Ground state of 3 logarithmic charges on the real line beside 1 fixed charge

3 classical unit charges move on the real line, with the pair energy −ln|x − x′|. Each also has the energy U(x) = x²/2 − (3/2)x − 2 ln|x|, from a displaced harmonic trap and a charge 2 fixed at 0. Find the lowest energy E₀, and how many charges lie on each side of 0.

Bounds, including the cost of any other n, are rounded outwards (lower ones down, upper ones up). Gaps come from the printed bounds.

With the order fixed, and the number n of charges left of 0, every term is convex, so the energy lies above its tangent plane and a stationary point is that sector's minimum. Following Stieltjes, let y = Π(x − x_i). The force on x_i from the other mobile charges is y″/(2y′), and must equal U′ = x − 3/2 − 2/x. So xy″ + (−2x² + 3x + 4)y′ vanishes at all 3 zeros of y, and is a multiple of y. The leading power fixes the factor as −6x + λ, with λ still free.

Moving −6xy to the left leaves a tridiagonal eigenvalue problem for λ:
1 ↦ 6x
x ↦ 4x² + 3x + 4
x² ↦ 2x³ + 6x² + 10x
x³ ↦ 9x³ + 18x²
The leading minors of λ minus this matrix, by the three-term recursion, are
λ
λ² − 3λ − 24
λ³ − 9λ² − 46λ + 144
λ⁴ − 18λ³ − λ² + 666λ − 432

The last has 4 real roots. Each gives a y with a different n, as isolating its zeros in interval arithmetic shows, so every sector is covered. Σx and E use the unrounded zeros.
λ | Σx | zeros | n | E, at least
−5.628 | 7.314 | 1.418, 2.41, 3.486 | 0 | −6.732549
0.657 | 4.172 | −1.023, 1.998, 3.197 | 1 | −5.1095
7.609 | 0.695 | −1.423, −0.64, 2.758 | 2 | −0.2731
15.362 | −3.181 | −1.745, −0.994, −0.442 | 3 | 8.0330
Each sector attains its E, so −6.732549 ≤ E₀ ≤ −6.732548, with n = 0. Any other n costs at least 1.6 more. For n = 0, y ≈ x³ − 7.314x² + 16.76x − 11.91.

Cluster bounds, for comparison. Averaging over all subsets of m charges, E is 6/(m(m − 1)) times the mean energy of a subset in the weaker field tU, with t = (m − 1)/2. The same equation gives a subset's minimum. The last column is the gap per pair, relative to the unit coupling.
m | t | best positions | minimum | factor | lower bound | gap
2 | 1/2 | 1.585, 3.285 | −2.50722 | 3 | −7.522 | 26%